Is Seidl's plan optimal for three particles with a Lorentzian repulsion?

On a continuous line, the unit cells from x = 0 to 7 have constant densities ρ = A 0.15, B 0.45, C 0.7, D 0.5, E 0.15, F 0.35, G 0.7. Pairs at distance d repel with w = 9/(d² + 9). V is the least mean repulsion of any plan, a joint distribution of the 3 positions with density ρ.

Bounds on V are rounded outwards (lower ones down, upper ones up), and percentages come from the printed numbers. Numbers after “at least” are rounded down, and those after “within” up, as is the constant κ.

With ∫xρ = 11.4 and ∫x²ρ = 55.000, the mean d² of a pair is at most (55.000 − 129.96/3) = 11.68, which would need a fixed centre of mass. As w is falling and convex in d², V ≥ 1.305.

The running totals of ρ are 0.15, 0.6, 1.3, 1.8, 1.95, 2.3, 3. Seidl's plan puts particles where they reach t, t + 1 and t + 2, for t uniform in (0, 1), moving linearly through
t | positions | repulsion, at the unrounded positions
0 | 0, 2.57, 5.14 | 1.407
0.15 | 1, 2.79, 5.57 | 1.576
0.3 | 1.33, 3, 6 | 1.557
0.6 | 2, 3.6, 6.43 | 1.622
0.8 | 2.29, 4, 6.71 | 1.618
0.95 | 2.5, 5, 6.93 | 1.612
1 | 2.57, 5.14, 7 | 1.614
Integrating over t gives V ≤ 1.581472. The plan would be optimal if w were convex in d, but w is concave below d ≈ 1.73. The tangent at d = 3 stays under w down to 0, and using it on that stretch makes w convex and gives V ≥ 1.543281. The two differ because neighbours come within 1.60.

A plan on cell centres becomes a continuous one, with the same distances, when all particles slide together across their cells. This one gives V ≤ 1.606:
probability | cells | d | repulsion, rounded
0.15 | ADF | 3, 5, 2 | 0.500 + 0.265 + 0.692 = 1.457
0.35 | BDG | 2, 5, 3 | 0.692 + 0.265 + 0.500 = 1.457
0.1 | BEG | 3, 5, 2 | 0.500 + 0.265 + 0.692 = 1.457
0.1 | CCF | 0, 3, 3 | 1.000 + 0.500 + 0.500 = 2.000
0.2 | CCG | 0, 4, 4 | 1.000 + 0.360 + 0.360 = 1.720
0.05 | CEG | 2, 4, 2 | 0.692 + 0.360 + 0.692 = 1.744
0.05 | CFF | 3, 3, 0 | 0.500 + 0.500 + 1.000 = 2.000

For a lower bound, take any plan and round each coordinate up or down at random, independently and without bias, to a mesh of spacing h. That adds a variance of h²/6 on average, so if w″ ≤ κ the repulsion rises by at most κh²/6 for each pair, or κh²/2 in all. Here w″ peaks at d² = 9, and κ = 0.0556 suffices. Whatever the plan, each cell's weight goes equally to its ends, giving node occupations m. So for any potential u on the nodes, the rounded plan costs at least the mesh bound, Σmu + min(repulsion − Σu), minimized over all their configurations. For h = 1, with an optimal u rounded:
x = 0, 1, 2, 3, 4, 5, 6, 7: m = 0.075, 0.3, 0.575, 0.6, 0.325, 0.25, 0.525, 0.35; u = 0, 0.257, 0.56, 0.8, 0.783, 0.783, 0.526, 0.24
Rounded down, Σmu is 1.6894 and the minimum is −0.126, with particles at 0, 3 and 6.

Finer meshes, with upper bounds from sliding plans across cells of side h (the best of which stands for V in gap/V), give
h | nodes | mesh bound | κh²/2, rounded up | V ≥ | V ≤ | gap/V | time
1 | 8 | 1.563 | 0.028 | 1.535 | 1.606 | 4.5% | 0.01 s
1/2 | 15 | 1.5722 | 0.0070 | 1.5652 | 1.5831 | 1.1% | <0.01 s
1/4 | 29 | 1.5734 | 0.0018 | 1.5716 | 1.5768 | 0.33% | 0.01 s
1/8 | 57 | 1.57421 | 0.00044 | 1.57377 | 1.57491 | 0.072% | 0.04 s
1/16 | 113 | 1.574400 | 0.000109 | 1.574291 | 1.574554 | 0.017% | 0.2 s
1/32 | 225 | 1.574414 | 0.000028 | 1.574386 | 1.574468 | 0.0052% | 2 s

In the finest mesh plan, particles can coincide, and the centre of mass has variance 0.28, against 0.37 in Seidl's. A particle's mean distance to its nearest neighbour, by its cell, is (uncertified)
cell | A | B | C | D | E | F | G
Seidl's plan | 2.18 | 1.66 | 1.94 | 1.64 | 2.00 | 2.66 | 2.67
mesh plan | 2.43 | 2.02 | 1.31 | 2.00 | 2.14 | 2.32 | 2.82

The best of these bounds are 1.574386 ≤ V ≤ 1.574468, so Seidl's plan is too high by at least 0.44%. Changing the range in w = s/(d² + s), and taking the better of the mesh h = 1/16 and the bounds from Seidl's plan:
s | V ≥ | V ≤ | Seidl's plan | which is
1 | 0.4044 | 0.4045 | 0.4045 | optimal, as the tangent at d = 1 leaves w unchanged at all its distances
4 | 1.06356 | 1.06382 | 1.06382 | within 0.025%, but not proved optimal
25 | 2.1663 | 2.1665 | 2.1978 | too high by at least 1.4%
81 | 2.64594 | 2.64602 | 2.67095 | too high by at least 0.94%